C–H stretches of nitrosomethane with 3 quanta

In nitrosomethane (SMILES CN=O), take 3 C–H bonds that share their C atom, and no other motion. With Δrᵢ a bond's extension and Morse parameters a = (1.94, 1.93, 1.93) Å⁻¹, let xᵢ = aᵢΔrᵢ ∈ ℝ, pᵢ = −i∂/∂xᵢ and yᵢ = 1 − exp(−xᵢ). Masses, angles and B3LYP/def2-SVP force constants, rounded, give in cm⁻¹

H = 68.2p₁² + 67.5(p₂² + p₃²) − 3.92(p₁p₂ + p₁p₃) − 3.06p₂p₃ + 35400y₁² + 35700(y₂² + y₃²) − 50(y₁y₂ + y₁y₃) + 330y₂y₃.

With eigenvalues E₀ ≤ E₁ ≤ … counted by multiplicity, enclose the cluster E₁₀ to E₁₉, in which the bonds share 3 quanta. All claims are about this model, not about experiment.

Bounds, including derived ones and the highest Ritz value, are rounded outwards (lower ones down, upper ones up), and the fraction paid for each cross term is rounded up. Percentages come from the printed numbers.

Uncoupled, the Morse levels are 3107.591(v + ½) − 68.2(v + ½)² for bond 1 and 3104.674(v + ½) − 67.5(v + ½)² for bonds 2, 3. In products of those states the cluster's diagonal energies are 13111.9 for |300⟩; 13383.3 for |210⟩, |201⟩; 13383.6 for |120⟩, |102⟩; 13519.2 for |111⟩; 13112.6 for |030⟩, |003⟩; 13383.8 for |021⟩, |012⟩. Moving one quantum gives elements such as ⟨300|H|210⟩ = −69.1, ⟨210|H|201⟩ = −26.2, ⟨210|H|120⟩ = −80.0, ⟨210|H|111⟩ = −58.6 and ⟨120|H|111⟩ = −35.7; for harmonic bonds 1 and 2 with a single quantum it would be −1.96·22.89 − 25/22.89 = −46.0, where 22.89 is the geometric mean of √(35400/68.2) and √(35700/67.5). The eigenvalues of this block are the usual local-mode estimate, and are not bounds.

To count levels, pay for each cross term out of its two squares (2|ab| ≤ a² + b²). That leaves (0.942, 0.948, 0.948) of the pᵢ² terms and (0.998, 0.994, 0.994) of the yᵢ² terms, so H is at least a sum of Morse oscillators with levels 3013.107(v + ½) − 64.2444(v + ½)² for bond 1 and 3013.793(v + ½) − 63.99(v + ½)² for bonds 2, 3. It gives E₁₀ ≥ 12740.6, which is 319 too low. But it has just 20 states with at most 3 quanta, and the lowest of the others, |400⟩, proves E₂₀ ≥ 15239.8.

That is 1658 above the highest Ritz value in those 20 products, 13581.39, so Temple's inequality, with that Ritz vector's variance, gives E₁₉ ≥ 13573.71. For the other levels it would divide by spacings inside the cluster. Lehmann's method needs only the outer gap: if (H − λ)(H − 15239.8) is negative on a j-dimensional space, then E_(20−j) > λ. The table gives the distance between Lehmann's and Ritz's bounds before rounding (but with their floating-point margins), for three levels and for the widest in the cluster, which is also given relative to the cluster's spread of 519.

quanta in the basis | functions | E₀ | E₁₀ | E₁₉ | widest | widest/spread | time
≤ 3 | 20 | 0.0037 | 10 | 7.6 | 15 | 2.9% | 50 ms
≤ 5 | 56 | 4.6×10⁻⁵ | 1.8 | 1.1 | 2.0 | 0.39% | 90 ms
≤ 7 | 120 | 1.7×10⁻⁶ | 0.030 | 0.022 | 0.032 | 0.0062% | 200 ms
≤ 9 | 220 | 8.5×10⁻⁷ | 0.0011 | 0.00061 | 0.0011 | 0.00021% | 700 ms

The best enclosures are 4606.88560 ≤ E₀ ≤ 4606.88561 and the following. The last column is the Ritz state's weight on products with all quanta in one bond, uncertified.

level | enclosure | block's eigenvalue | which is | weight
E₁₀ | [13059.6311, 13059.6323] | 13062.94 | too high | 0.77
E₁₁ | [13084.3683, 13084.3695] | 13087.34 | too high | 0.90
E₁₂ | [13085.7651, 13085.7663] | 13088.78 | too high | 0.92
E₁₃ | [13261.3335, 13261.3347] | 13265.05 | too high | 0.21
E₁₄ | [13322.7952, 13322.7962] | 13325.91 | too high | 0.07
E₁₅ | [13350.9445, 13350.9455] | 13354.14 | too high | 0.05
E₁₆ | [13429.1470, 13429.1478] | 13431.03 | too high | 0.02
E₁₇ | [13464.1382, 13464.1390] | 13466.09 | too high | 0.04
E₁₈ | [13493.4862, 13493.4868] | 13495.22 | too high | 0.005
E₁₉ | [13579.0664, 13579.0671] | 13581.15 | too high | 0.01

The same calculation encloses the lower clusters. The lowest 3 levels of a cluster span [125.48, 125.49] with 1 quantum, [73.973, 73.974] with 2 and [26.132, 26.136] with 3. So for these C–H bonds the span provably shrinks from 1 to 3 quanta.

Gaps and ratios use the printed bounds unless stated. Intermediate decimals and uncertified values are each rounded from full precision.